The equation of state of the Hubbard model on the dimerized chain

Spin-½ electrons move on an infinite one-dimensional lattice with sites A and B in each cell. Each cell's bonds, with the far end's cell offset in brackets, are of two types:
  α (strong): A–B, with t = 1
  β (weak): B–A(1), with t = 0.3
Each site has two bonds.

  H = −Σ_bonds t T_ij + Σ_sites U d_i,

with T_ij = Σ_σ (c†_iσ c_jσ + h.c.), n_i = n_i↑ + n_i↓ and d_i = n_i↑ n_i↓. Here U = 2. Let e(n) be the ground-state energy per site at n electrons per site. What do bounds on it prove about the chemical potential, the charge gap at n = 1 and phase separation?

Bounds are rounded outwards (lower ones down, upper ones up), and the lines' intercepts down; a tiny safety margin can shift even round values. Percentages come from the printed numbers.

Lower bounds come from Anderson's argument. In a symmetry-averaged state equivalent terms have equal means, so one cell of H − μ Σ n_i has the same mean as any cluster operator h with the same total coefficient for each type of term. That mean is at least the lowest level of h over all particle numbers. All sites are equivalent. The coefficients are optimized on the sites A0 B0 A1 B1, and then on A0 B0 A1 B1 A2 B2 A3 B3, there with T_ij and S_i·S_j allowed on further pairs (S_i the spin at i), in 8 s a point. Sites are named by position, so B1 is site B of cell 1. Upper bounds are from matrix-product states of bond dimension up to 56. The gap between the two is given relative to the energy that the upper bound gains over uncorrelated sites, filled at random so as to minimize just the on-site terms.

At n = 1, with sites numbered from 1 as listed, the coefficients on four sites, at μ = 0.18, round to
  h = −(T_12 + T_34)/2 − 0.3 T_23 + 0.8(d_1 + d_4)/2 + 3.2(d_2 + d_3)/2 + 0.42(n_1 + n_4)/2 − 0.78(n_2 + n_3)/2.
With 0, 1, 2, … electrons the lowest levels are about 0.00, −0.91, −1.54, −1.647, −1.662, −0.83, 0.10, 1.55, 3.28. The proved minimum gives e ≥ [−1.6623 + 0.18 × 2]/2 ≥ −0.6512.

The table's other lower bounds, including all those on 8 sites, come from separate certificates that are not shown. Unless stated otherwise, what follows uses the better lower bound in each row. Each certificate holds at every density, as a line of slope μ below e(n).
n | lower bound, 4 sites | lower bound, 8 sites | upper bound | uncorrelated sites | gap | the better bound's line
1/6 | −0.2167 | −0.2134 | −0.2109 | 0 | 1.2% | −0.0113 − 1.213n
1/4 | −0.3251 | −0.3132 | −0.3075 | 0 | 1.9% | −0.0357 − 1.11n
1/2 | −0.5798 | −0.5487 | −0.5425 | 0 | 1.1% | −0.2237 − 0.65n
3/4 | −0.6590 | −0.6398 | −0.6304 | 0 | 1.5% | −0.5513 − 0.118n
1 | −0.6512 | −0.6359 | −0.6356 | 0 | 0.047% | −1.6419 + 1.006n
7/6 | −0.3249 | −0.3102 | −0.3058 | 0.3333 | 0.69% | −2.6762 + 2.028n
5/4 | −0.1590 | −0.1398 | −0.1304 | 0.5000 | 1.5% | −2.7911 + 2.121n
Exactly, e(0) = 0 and e(2) = 2.

Since e is convex, its slopes on either side of n lie between those of any chords to a lower and a higher density. The best chords give:
  n = 1/6: μ ≥ (−0.2134 − 0)/(1/6) ≥ −1.29 and μ ≤ (−0.3075 + 0.2134)/(1/12) ≤ −1.12
  n = 1/4: μ ≥ (−0.3132 + 0.2109)/(1/12) ≥ −1.23 and μ ≤ (−0.5425 + 0.3132)/0.25 ≤ −0.91
  n = 1/2: μ ≥ (−0.5487 + 0.3075)/0.25 ≥ −0.97 and μ ≤ (−0.6304 + 0.5487)/0.25 ≤ −0.32
  n = 3/4: μ ≥ (−0.6398 + 0.5425)/0.25 ≥ −0.39 and μ ≤ (−0.6356 + 0.6398)/0.25 ≤ 0.02
  n = 1: μ ≥ (−0.6359 + 0.6304)/0.25 ≥ −0.03 and μ ≤ (−0.3058 + 0.6359)/(1/6) ≤ 1.99
  n = 7/6: μ ≥ (−0.3102 + 0.6356)/(1/6) ≥ 1.95 and μ ≤ (−0.1304 + 0.3102)/(1/12) ≤ 2.16
  n = 5/4: μ ≥ (−0.1398 + 0.3058)/(1/12) ≥ 1.99 and μ ≤ (2 + 0.1398)/0.75 ≤ 2.86
The charge gap at n = 1, the jump of the slope, is at most 1.99 + 0.03 = 2.02. Chords cannot show that it is positive.

If two densities coexist, e is linear between them. That rules out these pairs, and any that enclose them:
  0 and 1/4: mixed with weights 1/3 and 2/3, they have energy at least −0.2088, but e(1/6) ≤ −0.2109;
  1/6 and 1/2: mixed with weights 3/4 and 1/4, they have energy at least −0.2973, but e(1/4) ≤ −0.3075;
  1/4 and 3/4: mixed with weights 1/2 and 1/2, they have energy at least −0.4765, but e(1/2) ≤ −0.5425;
  1/2 and 1: mixed with weights 1/2 and 1/2, they have energy at least −0.5923, but e(3/4) ≤ −0.6304;
  3/4 and 7/6: mixed with weights 2/5 and 3/5, they have energy at least −0.4421, but e(1) ≤ −0.6356;
  1 and 5/4: mixed with weights 1/3 and 2/3, they have energy at least −0.3052, but e(7/6) ≤ −0.3058;
  7/6 and 2: mixed with weights 9/10 and 1/10, they have energy at least −0.0792, but e(5/4) ≤ −0.1304.

At a given μ the density minimizes e − μn. A line a + sn and a trial value Φ of e − μn then require a + (s − μ)n ≤ Φ.
  At μ = −0.5 the state with n = 1/2 reaches −0.2925, so n ≥ (−0.2925 + 0.2237)/(−0.65 + 0.5) ≥ 0.45 and n ≤ (−0.2925 + 0.5513)/(−0.118 + 0.5) ≤ 0.68.
  At μ = 0.1 the state with n = 1 reaches −0.7356, so n ≥ (−0.7356 + 0.5513)/(−0.118 − 0.1) ≥ 0.84 and n ≤ (−0.7356 + 1.6419)/(1.006 − 0.1) ≤ 1.01.
  At μ = 0.8 the state with n = 1 reaches −1.4356, so n ≥ (−1.4356 + 0.5513)/(−0.118 − 0.8) ≥ 0.96 and n ≤ (−1.4356 + 1.6419)/(1.006 − 0.8) ≤ 1.01.
  At μ = 1.5 the state with n = 1 reaches −2.1356, so n ≥ (−2.1356 + 1.6419)/(1.006 − 1.5) ≥ 0.99 and n ≤ (−2.1356 + 2.6762)/(2.028 − 1.5) ≤ 1.03.